Charge transfer with four strictly correlated electrons on 8 sites of a triangular lattice

A finite lattice model has four electrons, at most one per site. Along two unit vectors at 60°, the sites are A (1,0), B (0,1), C (4,0), D (6,0), E (3,1), F (4,1), G (5,1), H (4,2):

   A     C   D
  B     E F G
           H

The Coulomb pair energy 100/r is rounded to w = 100, 58, 50, 38, 33, 28, 25, 23, 22, 20, 18 at squared distances r² = 1, 3, 4, 7, 9, 13, 16, 19, 21, 25, 31. For 0 ≤ x ≤ 0.8 the mean occupations are ρ = A 0.6, B 0.2 + x, C 0.3, D 1 − x, E 0.8 − x, F 0.2 + x, G 0.6, H 0.3. A plan is a mixture of configurations (lists of occupied sites) with these means, and V(x) is the least mean repulsion of any plan.

The pair energies are
    B  C  D   E   F   G   H
A 100 33 20  38  28  22  23
B     28 18  33  25  20  22
C        50 100 100  58  50
D            38  58 100  50
E               100  50  58
F                   100 100
G                       100

Lower bounds. For a potential u on the sites, let c be the least of repulsion minus summed u over the 70 configurations. Averaging over a plan gives V(x) ≥ c + Σ u_i ρ_i(x), a line of slope u_B + u_F − u_D − u_E. Each u below is optimal at the stated x, and a configuration that attains c is in brackets.
1. At x = 0, u = (9, 0, 134, 120, 129, 187, 174, 127) has c = 226 − 390 = −164 (ACDH) and Σuρ = 448.7 − 62x, so V ≥ 284.7 − 62x.
2. At x = 0.8, u = (16, 10, 52, 0, 45, 107, 52, 46) has c = 295 − 185 = 110 (ABFG) and Σuρ = 129.6 + 72x, so V ≥ 239.6 + 72x.
3. Lines 1 and 2 cross at x ≈ 0.34, where u = (9, 0, 45, 29, 42, 98, 85, 40) has c = 295 − 192 = 103 (ABFG) and Σuρ = 164.1 + 27x, so V ≥ 267.1 + 27x.
4. Lines 1 and 3 cross at x ≈ 0.20, where u = (9, 0, 132, 116, 129, 185, 172, 127) has c = 226 − 384 = −158 (ACDH) and Σuρ = 442.5 − 60x, so V ≥ 284.5 − 60x.
5. Lines 2 and 3 cross at x ≈ 0.61, where u = (18, 10, 54, 0, 51, 107, 56, 50) has c = 295 − 191 = 104 (ABFG) and Σuρ = 139.8 + 66x, so V ≥ 243.8 + 66x.
6. Lines 3 and 5 cross at x ≈ 0.60, where u = (8, 0, 44, 28, 41, 97, 84, 40) has c = 295 − 189 = 106 (ABFG) and Σuρ = 160.6 + 28x, so V ≥ 266.6 + 28x.

Upper bounds. At both ends, and wherever the highest line changes, a plan attains it:
x = 0: 0.4 ADEG + 0.2 ACDH + 0.1 BDEF + 0.1 BDEG + 0.1 CDEH + 0.1 DEFG costs 0.4·268 + 0.2·226 + 0.1·272 + 0.1·259 + 0.1·346 + 0.1·446 = 284.7.
Lines 1 and 4, x = 0.2/2 = 0.1: 0.4 ADEG + 0.1 ACDH + 0.1 ADFH + 0.1 BCFG + 0.1 BDEF + 0.1 BDEG + 0.1 CDEH costs 0.4·268 + 0.1·226 + 0.1·279 + 0.1·331 + 0.1·272 + 0.1·259 + 0.1·346 = 278.5.
Lines 4 and 3, x = 17.4/87 = 0.2: 0.3 ADEG + 0.2 ACDH + 0.1 ADFH + 0.1 BCFG + 0.1 BDEF + 0.1 BDEG + 0.1 BEFG costs 0.3·268 + 0.2·226 + 0.1·279 + 0.1·331 + 0.1·272 + 0.1·259 + 0.1·328 = 272.5.
Lines 3 and 6, x = 0.5: 0.3 ABFG + 0.2 ACDH + 0.1 ADFH + 0.1 BCFG + 0.1 BDEF + 0.1 BDEG + 0.1 BEFG costs 0.3·295 + 0.2·226 + 0.1·279 + 0.1·331 + 0.1·272 + 0.1·259 + 0.1·328 = 280.6.
Lines 6 and 5, x = 22.8/38 = 0.6: 0.4 ABFG + 0.1 ACDH + 0.1 ADFH + 0.1 BCDH + 0.1 BCFG + 0.1 BDEF + 0.1 BEFG costs 0.4·295 + 0.1·226 + 0.1·279 + 0.1·218 + 0.1·331 + 0.1·272 + 0.1·328 = 283.4.
Lines 5 and 2, x = 4.2/6 = 0.7: 0.5 ABFG + 0.1 ADFH + 0.1 BCDH + 0.1 BCFG + 0.1 BCFH + 0.1 BDEF costs 0.5·295 + 0.1·279 + 0.1·218 + 0.1·331 + 0.1·325 + 0.1·272 = 290.
x = 0.8: 0.6 ABFG + 0.2 BCFH + 0.1 BCDF + 0.1 BDFH costs 0.6·295 + 0.2·325 + 0.1·279 + 0.1·273 = 297.2.
Mixing neighbouring plans attains it in between, so V is exact throughout. Its greatest sag below its end-to-end chord is 15.33, and relative to that the largest gap was 81% with 2 lines, 3.5% with 3 or 4 and 0.64% with 5.

At a kink two potentials are optimal, so their difference stops a combination of counts n from fluctuating:
x | slope | in every optimal plan
0.1 | −62 → −60 | 2n(D) + n(CFG) = 3
0.2 | −60 → 27 | n(AB) = 1
0.5 | 27 → 28 | n(BH) = 1
0.6 | 28 → 66 | n(DG) = 1
0.7 | 66 → 72 | 3n(E) + 2n(GH) + n(AC) = 3, and also n(ACE) = 1
For any bias b between −60 and 27, V(x) − bx is least at x = 0.2.